CO₃²⁹⁺ as a butterfly: a lower bound from the local energy of a combination of Slater functions

An electron moves around these fixed nuclei, with positions (x, y, z) in bohr:
  1: charge 6 at (0, 0.094, −0.042)
  2: charge 8 at (0, −0.066, −0.042)
  3: charge 8 at (0.12, 0.014, 0.03)
  4: charge 8 at (−0.12, 0.014, 0.03)
E is the ground-state energy. In atomic units, without the constant repulsion between the nuclei, H = −∇²/2 + V, where V is the sum over the nuclei of −(charge)/(distance from the nucleus). Write Δ for ∇².
A variational calculation with many Gaussians gives E ≈ −176.0 (computed). The task is to prove a lower bound without a basis set.

Terms that are alike share a coefficient, and are written as sums:
  Σ is over all the nuclei
  Σ_A is over nucleus 1
  Σ_C is over nuclei 3 and 4
  Σ_K is over the pair (1, 2), 0.16 apart
  Σ_L is over the pairs (1, 3) and (1, 4), 0.16 apart
  Σ_M is over the pairs (2, 3) and (2, 4), 0.16 apart
Inside a sum, a is the electron's distance from the first nucleus and b from the second. So |∇a| = 1 and Δa = 2/a, and c = ∇a·∇b is the cosine of the angle between the directions to the two nuclei. Also r² = x² + y² + z².

For a positive function P, which may have cusps but no kink across a surface, the local energy of φ = P is
  W = Hφ/φ = V − ΔP/(2P).
For any state ψ, integration by parts gives ⟨ψ|H − W|ψ⟩ = ∫|∇ψ − ψ∇φ/φ|²/2 ≥ 0, so E ≥ inf W (Barta's inequality). If P is a linear combination of fixed functions, W ≥ a given bound is one linear constraint on the coefficients for each point, so the best bound comes from linear programs, and needs no integrals. Only a few constraints are active. Adding a multiple of f to P changes W at the rate ((V − W)f − Δf/2)/P. The sum of these rates, weighted by the active constraints' Lagrange multipliers, is the rate at which the best bound starts to change, so it gives the coefficient's sign. The exception is an f that outgrows P far away, as a negative coefficient would then make P negative. Limits are for ε → 0⁺. Where W diverges, the constraint is that its leading coefficient is not negative, and the rates are those of that coefficient. The rates use the printed coefficients. Multipliers and optimized values are only computed. The multipliers add up to 1, apart from those where W diverges, and negligible ones are left out. “Proved” means that P > 0 and W ≥ the bound were verified for all configurations by interval arithmetic on boxes, with 1/r as a coordinate far away, and with each pole bounded through its coefficient. Proved bounds are rounded down, and the gaps and their percentages come from the bounds and E as printed.

Far away, W tends to −k²/2 if P falls off as exp(−kr), so the bound can only approach E if k ≤ √(−2E) ≈ 18.8. Start with equal orbitals on all the nuclei, P = Σ(exp(−17a)). At a nucleus, W has a pole with coefficient 17/P minus the charge. For one nucleus of each kind:
  nucleus 1: P ≈ 1.195, coefficient 8.226
  nucleus 2: P ≈ 1.195, coefficient 6.226
  nucleus 3: P ≈ 1.146, coefficient 6.834
No pole is negative, and E ≥ −261 is proved, which leaves a gap of 85 to the computed E. W is lowest at (0, 0.01, 0.01), 0.092 from nucleus 2, which is constraint (1).

Each new term comes from a scan of simple ones, with exponents and constants sized from the variational calculation. Every candidate in turn is added, with all the coefficients roughly optimized, and is set aside if that fails or makes them very large. One of the rest is picked by how close its bound comes to the computed E, with a penalty for a long formula. The other candidates shown are sampled afterwards, favouring those that gain, but leaving out any that beat it or nearly tie. Pairs of the candidates shown are tried too, though some may be skipped. A pair is kept only if it looks clearly better than those tried that include the term picked and have no tiny coefficient. The search also tries dropping a term that it added earlier. These tries are reported only when they are adopted.

Round 1. About 110 candidates are tried for a term βf, including these:
  f = Σ_K((a² − b²) exp(−30a)), Δf = Σ_K((−180a + 60b²/a + 900a² − 900b² + 120bc) exp(−30a)).
  f = Σ_M(ab exp(−15a − 15b)), Δf = Σ_M((2a/b + 2b/a − 30a(2 + c) − 30b(2 + c) + 2c + 450ab(1 + c)) exp(−15a − 15b)).
  f = exp(−17√(0.01 + r²)), Δf = (289r²/(0.01 + r²) + 17r²/((0.01 + r²)√(0.01 + r²)) − 51/√(0.01 + r²)) exp(−17√(0.01 + r²)).
  f = exp(−17√(0.05 + r²)), Δf = (289r²/(0.05 + r²) + 17r²/((0.05 + r²)√(0.05 + r²)) − 51/√(0.05 + r²)) exp(−17√(0.05 + r²)).
  f = Σ_C(a³ exp(−17a)), Δf = Σ_C((12a − 136a² + 289a³) exp(−17a)). It outgrows P far away, so β ≥ 0.
With all the coefficients optimized again:
  f | rate at (1) | best β | bound
  Σ_K((a² − b²) exp(−30a)) | 0.63 | 16 | −253
  Σ_M(ab exp(−15a − 15b)) | 0.20 | 250 | −225
  exp(−17√(0.01 + r²)) | 63 | 5.6 | −205
  exp(−17√(0.05 + r²)) | 3.2 | 31 | −223
  Σ_C(a³ exp(−17a)) | −0.0069 | no gain (meaning under about 1% of what is left to gain)
Keep exp(−17√(0.01 + r²)), so that P = Σ(exp(−17a)) + β exp(−17√(0.01 + r²)).
With β = 6, E ≥ −206 is proved, which leaves a gap of 30.
At the optimum, the active constraint is:
  (1) (0.09, 0.041, −0.013), 0.059 from nucleus 3: multiplier 1

Round 2. About 110 candidates are tried for a term γf, including these:
  f = Σ_L((a − b) exp(−17a)), Δf = Σ_L((2/a − 2/b − 68 + 34b/a + 289a − 289b + 34c) exp(−17a)).
  f = Σ_K(exp(−15a − 15b)), Δf = Σ_K((−30/a − 30/b + 450 + 450c) exp(−15a − 15b)).
  f = Σ_A(a exp(−17a)), Δf = Σ_A((2/a − 68 + 289a) exp(−17a)). It outgrows P far away, so γ ≥ 0.
  f = Σ_C(exp(−17a)), Δf = Σ_C((289 − 34/a) exp(−17a)).
  f = Σ_L((b² − a²) exp(−30b)), Δf = Σ_L((60a²/b − 180b − 900a² + 120ac + 900b²) exp(−30b)).
  f = Σ_A(a² exp(−30a)), Δf = Σ_A((6 − 180a + 900a²) exp(−30a)).
With all the coefficients optimized again:
  f | rate at (1) | best γ | bound
  Σ_L((a − b) exp(−17a)) | 5.8 | 1.3 | −200.4
  Σ_K(exp(−15a − 15b)) | −2.1 | −0.66 | −203.7
  Σ_A(a exp(−17a)) | 0.073 | no gain
  Σ_C(exp(−17a)) | 17 | 0.29 | −202.7
  Σ_L((b² − a²) exp(−30b)) | 1.3 | 8.5 | −198.2
  Σ_A(a² exp(−30a)) | 0.018 | 48 | −204.4
Keep Σ_L((b² − a²) exp(−30b)), so that P = Σ(exp(−17a)) + β exp(−17√(0.01 + r²)) + γ Σ_L((b² − a²) exp(−30b)).
With γ = 8 and β = 5, E ≥ −199 is proved, which leaves a gap of 23.

Round 3. About 110 candidates are tried for a term δf, including these:
  f = Σ_M(exp(−3.4a − 13.6b)), Δf = Σ_M((−6.8/a − 27.2/b + 11.56(17 + 8c)) exp(−3.4a − 13.6b)).
  f = Σ_L((a − b) exp(−17a)).
  f = Σ_K(ab exp(−15a − 15b)), Δf = Σ_K((2a/b + 2b/a − 30a(2 + c) − 30b(2 + c) + 2c + 450ab(1 + c)) exp(−15a − 15b)).
  f = Σ_L(exp(−17a − 8.5b)), Δf = Σ_L((−34/a − 17/b + 361.25 + 289c) exp(−17a − 8.5b)).
With all the coefficients optimized again:
  f | best δ | bound
  Σ_M(exp(−3.4a − 13.6b)) | 0.40 | −195.7
  Σ_L((a − b) exp(−17a)) | 1.3 | −196.5
  Σ_K(ab exp(−15a − 15b)) | 150 | −197.1
  Σ_L(exp(−17a − 8.5b)) | −0.068 | −197.9
Keep Σ_M(exp(−3.4a − 13.6b)), so that P = Σ(exp(−17a)) + β exp(−17√(0.01 + r²)) + γ Σ_L((b² − a²) exp(−30b)) + δ Σ_M(exp(−3.4a − 13.6b)).
With δ = 0.4, γ = 10 and β = 5, E ≥ −196.2 is proved, which leaves a gap of 20.

Round 4. So far k = 17. Try other values in P = Σ(exp(−ka)) + β exp(−k√(0.01 + r²)) + γ Σ_L((b² − a²) exp(−30b)) + δ Σ_M(exp(−0.2ka − 0.8kb)), optimizing the coefficients for each:
  k = 13: −221.0
  k = 15: −202.8
  k = 16: −196.7
  k = 17: −195.7
  k = 18: −198.9
So k stays at 17.

Round 5. About 110 candidates are tried for a term ηf, including these:
  f = r² exp(−17√(0.01 + r²)), Δf = (6 + 289r⁴/(0.01 + r²) + 17r⁴/((0.01 + r²)√(0.01 + r²)) − 119r²/√(0.01 + r²)) exp(−17√(0.01 + r²)). It outgrows P far away, so η ≥ 0.
  f = Σ_A(exp(−17a)/(0.3 + a)), Δf = Σ_A((−34/(a(0.3 + a)) + 289/(0.3 + a) − 2/(a(0.3 + a)²) + 34/(0.3 + a)² + 2/(0.3 + a)³) exp(−17a)).
  f = Σ_L((a − b)² exp(−8.5a − 8.5b)), Δf = Σ_L((4(a − b)/a − 17(a − b)²/a − 4(a − b)/b − 17(a − b)²/b + 4(1 − c) + 144.5(1 + c)(a − b)²) exp(−8.5a − 8.5b)).
  f = Σ_K(a exp(−17b)), Δf = Σ_K((2/a − 34a/b + 289a − 34c) exp(−17b)). It outgrows P far away, so η ≥ 0.
  f = Σ_M((b − a) exp(−17b)), Δf = Σ_M((−2/a + 2/b − 68 + 34a/b − 289a + 289b + 34c) exp(−17b)).
  f = Σ_A(exp(−17a)/(0.1 + a)), Δf = Σ_A((−34/(a(0.1 + a)) + 289/(0.1 + a) − 2/(a(0.1 + a)²) + 34/(0.1 + a)² + 2/(0.1 + a)³) exp(−17a)).
With all the coefficients optimized again:
  f | best η | bound
  r² exp(−17√(0.01 + r²)) | no gain
  Σ_A(exp(−17a)/(0.3 + a)) | −0.10 | −195.2
  Σ_L((a − b)² exp(−8.5a − 8.5b)) | −17 | −191.6
  Σ_K(a exp(−17b)) | no gain
  Σ_M((b − a) exp(−17b)) | no gain
  Σ_A(exp(−17a)/(0.1 + a)) | −0.032 | −193.7
Keep Σ_L((a − b)² exp(−8.5a − 8.5b)), so that P = Σ(exp(−17a)) + β exp(−17√(0.01 + r²)) + γ Σ_L((b² − a²) exp(−30b)) + δ Σ_M(exp(−3.4a − 13.6b)) + η Σ_L((a − b)² exp(−8.5a − 8.5b)).
With η = −17, δ = 0.4, γ = 8 and β = 5, E ≥ −191.8 is proved, which leaves a gap of 16.
At the optimum, the active constraints are:
  (1) (0.09, −0.05, −0.05), 0.092 from nucleus 2: multiplier 0.561
  (2) (0, 0.046, −0.104), 0.078 from nucleus 1: multiplier 0.32
  (3) (0, −0.04, −0.04), 0.026 from nucleus 2: multiplier 0.11
  (4) (0.129, 0.001, 0.039), 0.018 from nucleus 3: multiplier 0.009

Round 6. About 110 candidates are tried for a term ζf, including these:
  f = z exp(−17√(0.01 + r²))/(0.01 + r²), Δf = (−85z/((0.01 + r²)√(0.01 + r²)) − 10z/(0.01 + r²)² + 289r²z/(0.01 + r²)² + 85r²z/((0.01 + r²)²√(0.01 + r²)) + 8r²z/(0.01 + r²)³) exp(−17√(0.01 + r²)).
  f = Σ_L((a − b) exp(−17a)).
  f = Σ_M(exp(−15a − 15b)), Δf = Σ_M((−30/a − 30/b + 450 + 450c) exp(−15a − 15b)).
  f = Σ_K(ab exp(−8.5a − 8.5b)), Δf = Σ_K((2a/b + 2b/a − 17a(2 + c) − 17b(2 + c) + 2c + 144.5ab(1 + c)) exp(−8.5a − 8.5b)). It outgrows P far away, so ζ ≥ 0.
  f = Σ_C(a exp(−17a)), Δf = Σ_C((2/a − 68 + 289a) exp(−17a)). It outgrows P far away, so ζ ≥ 0.
  f = Σ_L(exp(−8.5a − 8.5b)/(a + b)), Δf = Σ_L((−17/(a(a + b)) − 17/(b(a + b)) + 144.5(1 + c)/(a + b) − 2/(a(a + b)²) − 2/(b(a + b)²) + 34(1 + c)/(a + b)² + 4(1 + c)/(a + b)³) exp(−8.5a − 8.5b)).
  f = Σ_L(exp(−17b)/(0.1 + a)), Δf = Σ_L((−34/(b(0.1 + a)) + 289/(0.1 + a) − 2/(a(0.1 + a)²) + 34c/(0.1 + a)² + 2/(0.1 + a)³) exp(−17b)).
With all the coefficients optimized again:
  f | rates at (1), (2), (3), (4) | weighted sum | best ζ | bound
  z exp(−17√(0.01 + r²))/(0.01 + r²) | −22, −51, −71, −20 | −37 | −0.19 | −187.9
  Σ_L((a − b) exp(−17a)) | 1.1, −1.4, 1.7, 0.69 | 0.36 | no gain
  Σ_M(exp(−15a − 15b)) | 4.3, −3.9, 23, 13 | 3.8 | 0.49 | −190.8
  Σ_K(ab exp(−8.5a − 8.5b)) | 0.042, 0.038, −0.59, −0.45 | −0.033 | no gain
  Σ_C(a exp(−17a)) | 0.62, −0.45, −3.2, −21 | −0.34 | no gain
  Σ_L(exp(−8.5a − 8.5b)/(a + b)) | −43, −54, −120, 16 | −54 | −0.015 | −190.9
  Σ_L(exp(−17b)/(0.1 + a)) | −40, −54, −120, 880 | −45 | −0.045 | −189.8
Keep z exp(−17√(0.01 + r²))/(0.01 + r²), so that P = Σ(exp(−17a)) + β exp(−17√(0.01 + r²)) + γ Σ_L((b² − a²) exp(−30b)) + δ Σ_M(exp(−3.4a − 13.6b)) + η Σ_L((a − b)² exp(−8.5a − 8.5b)) + ζz exp(−17√(0.01 + r²))/(0.01 + r²).
With ζ = −0.19, η = −20, δ = 0.55, γ = 8 and β = 5.1, E ≥ −188.2 is proved, which leaves a gap of 12.

In all, P = Σ(exp(−17a)) + 5.1 exp(−17√(0.01 + r²)) + 8 Σ_L((b² − a²) exp(−30b)) + 0.55 Σ_M(exp(−3.4a − 13.6b)) − 20 Σ_L((a − b)² exp(−8.5a − 8.5b)) − 0.19z exp(−17√(0.01 + r²))/(0.01 + r²)
gives E ≥ −188.2. The gap is 6.9% of the binding energy, −E.